Spin conditions in density-matrix bounds: ClAlF with Al–Cl at 3.6 Å, (5e, 5o)

The model geometry is Cs, with these bond lengths in Å: Al–F 1.66; Al–Cl 2.11. Angle: Cl–Al–F 119°. From there Al–Cl is set to 3.6 Å, the pieces moving rigidly. H is the Coulomb Hamiltonian of 5 electrons in the 5 natural orbitals of a ²A′ CASSCF/cc-pVDZ solution, with 17 inner orbitals (14 a′, 3 a″) kept full. This finite model is defined by its integrals in double precision, and its lower bounds say nothing about the continuum.

Orbitals (Cs labels; main atomic weights; outer means beyond the valence shells):
1 (a″): F 2pπ
2 (a′): on Al; Al 3s 80%, Al 3p 13%
3 (a′): Cl 3p
4 (a′): Al 3p
5 (a″): outer F p

The determinant Φ with occupations |22100⟩ and unpaired spins up lies at −800.8883 hartree. E is H's lowest doublet eigenvalue, in millihartree (mEh) from there, and −E will be called the correlation energy. How much does each way of imposing the spin tighten the lower bound, and can the bounds order the doublet and the quartet of this H?

Energy bounds are rounded outwards (lower ones down, upper ones up). The gaps and percentages that follow come from the printed numbers, and are rounded up where marked ≤.

⟨H⟩ is linear in the one- and two-electron density matrices (the moments), so its minimum under conditions that every state obeys is a lower bound, here certified in interval arithmetic. The minimizing moments are called the optimum. With annihilators a, occupations n = a†a and their total N, ⟨B†B⟩ ≥ 0 for any linear combination B of monomials aa (D), a†a† (Q) or a†a (G). For aaa (T1) or a†aa (T2), the three-electron terms cancel in ⟨B†B + BB†⟩ ≥ 0. T2′ is ⟨B†B + CC†⟩ ≥ 0, where C is of type a†aa and B adds single annihilators to it.

Full CI (39 ²A′ functions) gives a state Ψ with the leading weights |22100⟩ 0.953, |20120⟩ 0.031, |21110⟩ 0.0063, |02102⟩ 0.0055, |20210⟩ 0.0017, |21020⟩ 0.0014 and occupations 1.988, 1.926, 1.000, 0.074, 0.012. Ψ proves E ≤ −31.607 and is numerically exact, so a lower bound's gap to that is its own slack. The lowest quartet (⁴A′, led by |21110⟩ 0.994, |01112⟩ 0.0058) is at most 108.686 and the lowest sextet (⁶A′, led by |11111⟩ 1.00) is at most 1091.1.

With only ⟨X(N − 5)⟩ = 0, for X = 1 or a†a, every spin is admitted. ⟨X(S_z − 1/2)⟩ = 0 admits every S ≥ 1/2. ⟨S²⟩ = 3/4 can also be put on spin-averaged moments. One can also fix ⟨S²⟩ together with any S_z of the doublet. In the top component, S_z = 1/2, which is Ψ's and has 3 ↑ and 2 ↓ electrons, ⟨S₋S₊⟩ = 3/4 − 1/2×3/2 = 0, so ⟨XS₊⟩ = 0 as well.

Lower bounds on E, with gaps over the correlation energy:
imposed | moments | DQG | DQG+T1 | DQG+T1+T2′ | seconds | ⟨S²⟩ at DQG
no spin | 106 | −32.426 (2.6%) | −31.614 (0.022%) | −31.608 (≤ 0.0032%) | 0.1/0.2/0.4 | 0.63
S², averaged | 106 | −31.994 (1.2%) | −31.613 (0.019%) | −31.608 (≤ 0.0032%) | 0.08/0.1/0.3 | 0.75
S_z = 1/2 alone | 249 | −31.629 (0.070%) | −31.609 (≤ 0.0064%) | −31.608 (≤ 0.0032%) | 0.2/0.3/1.2 | 0.75
S², S_z = 1/2, S₊ | 249 | −31.629 (0.070%) | −31.609 (≤ 0.0064%) | −31.608 (≤ 0.0032%) | 0.2/0.3/1.3 | 0.75

The top component closes 94% of the averaged DQG gap.

Even in the top component, the DQG optimum violates T1, for example on orbitals 1 [F 2pπ], 2 [on Al], 3 [Cl 3p] and 4 [Al 3p]. Take B₁ = a₃↑a₂↓a₁↓, B₂ = a₄↓a₃↑a₁↓ and B₃ = a₃↓a₃↑a₁↓ (braces are anticommutators).
rounded mean of | Ψ | DQG
{B₁†, B₁} = n₁↓n₂↓n₃↑ + (1−n₁↓)(1−n₂↓)(1−n₃↑) = 1 − n₁↓ − n₂↓ − n₃↑ + n₁↓n₂↓ + n₁↓n₃↑ + n₂↓n₃↑ | 0.95442 | 0.95439
{B₂†, B₂} = n₁↓n₃↑n₄↓ + (1−n₁↓)(1−n₃↑)(1−n₄↓) | 0.03235 | 0.03252
{B₃†, B₃} = n₁↓n₃↑n₃↓ + (1−n₁↓)(1−n₃↑)(1−n₃↓) | 0.00183 | 0.00161
{B₁†, B₂} = −[n₁↓n₃↑ − (1−n₁↓)(1−n₃↑)]a†₂↓a₄↓ = (1 − n₁↓ − n₃↑)a†₂↓a₄↓ | −0.03722 | −0.03725
{B₁†, B₃} = −[n₁↓n₃↑ − (1−n₁↓)(1−n₃↑)]a†₂↓a₃↓ = (1 − n₁↓ − n₃↑)a†₂↓a₃↓ | 0.00837 | 0.00823
{B₂†, B₃} = [n₁↓n₃↑ − (1−n₁↓)(1−n₃↑)]a†₄↓a₃↓ = −(1 − n₁↓ − n₃↑)a†₄↓a₃↓ | 0.00700 | 0.00708
For B = B₁ + 9B₂ − 36B₃, the last column gives ⟨B†B + BB†⟩ = 0.95439 + 81×0.03252 + 1296×0.00161 − 18×0.03725 − 72×0.00823 − 648×0.00708 = −0.17583, against 0.13785 in Ψ. Alone, this 3×3 block gains next to nothing.

With averaged moments, the DQG optimum violates T1, for example on orbitals 2 [on Al], 3 [Cl 3p] and 4 [Al 3p]. For B = a₄↑a₃↑a₂↓, {B†, B} = n₂↓n₃↑n₄↑ + (1−n₂↓)(1−n₃↑)(1−n₄↑) = 1 − n₂↓ − n₃↑ − n₄↑ + n₂↓n₃↑ + n₂↓n₄↑ + n₃↑n₄↑ has the mean 0.001 in the averaged Ψ, but −0.005 in that optimum.

With averaged moments, the DQG optimum violates T2, for example on orbitals 3 [Cl 3p] and 4 [Al 3p]. For B = a†₄↓a₄↑a₃↑, {B†, B} = n₃↑n₄↑(1−n₄↓) + (1−n₃↑)(1−n₄↑)n₄↓ = n₄↓ + n₃↑n₄↑ − n₃↑n₄↓ − n₄↑n₄↓ has the mean 0.002 in the averaged Ψ, but −0.007 in that optimum.

The quartet is bounded with averaged moments and ⟨S²⟩ = 15/4. With the top component's bounds and the two trial energies, that encloses its height above the doublet.
conditions | quartet ≥ | at least | at most
DQG | 106.725 | 106.725 − (−31.607) = 138.332 | 108.686 − (−31.629) = 140.315
DQG+T1 | 108.685 | 108.685 − (−31.607) = 140.292 | 108.686 − (−31.609) = 140.295
DQG+T1+T2′ | 108.685 | 108.685 − (−31.607) = 140.292 | 108.686 − (−31.608) = 140.294
DQG proves that the doublet is the lower of the two in these orbitals, and the last rung pins the splitting to a width of 0.002, or 0.0014% of the trial energies' difference.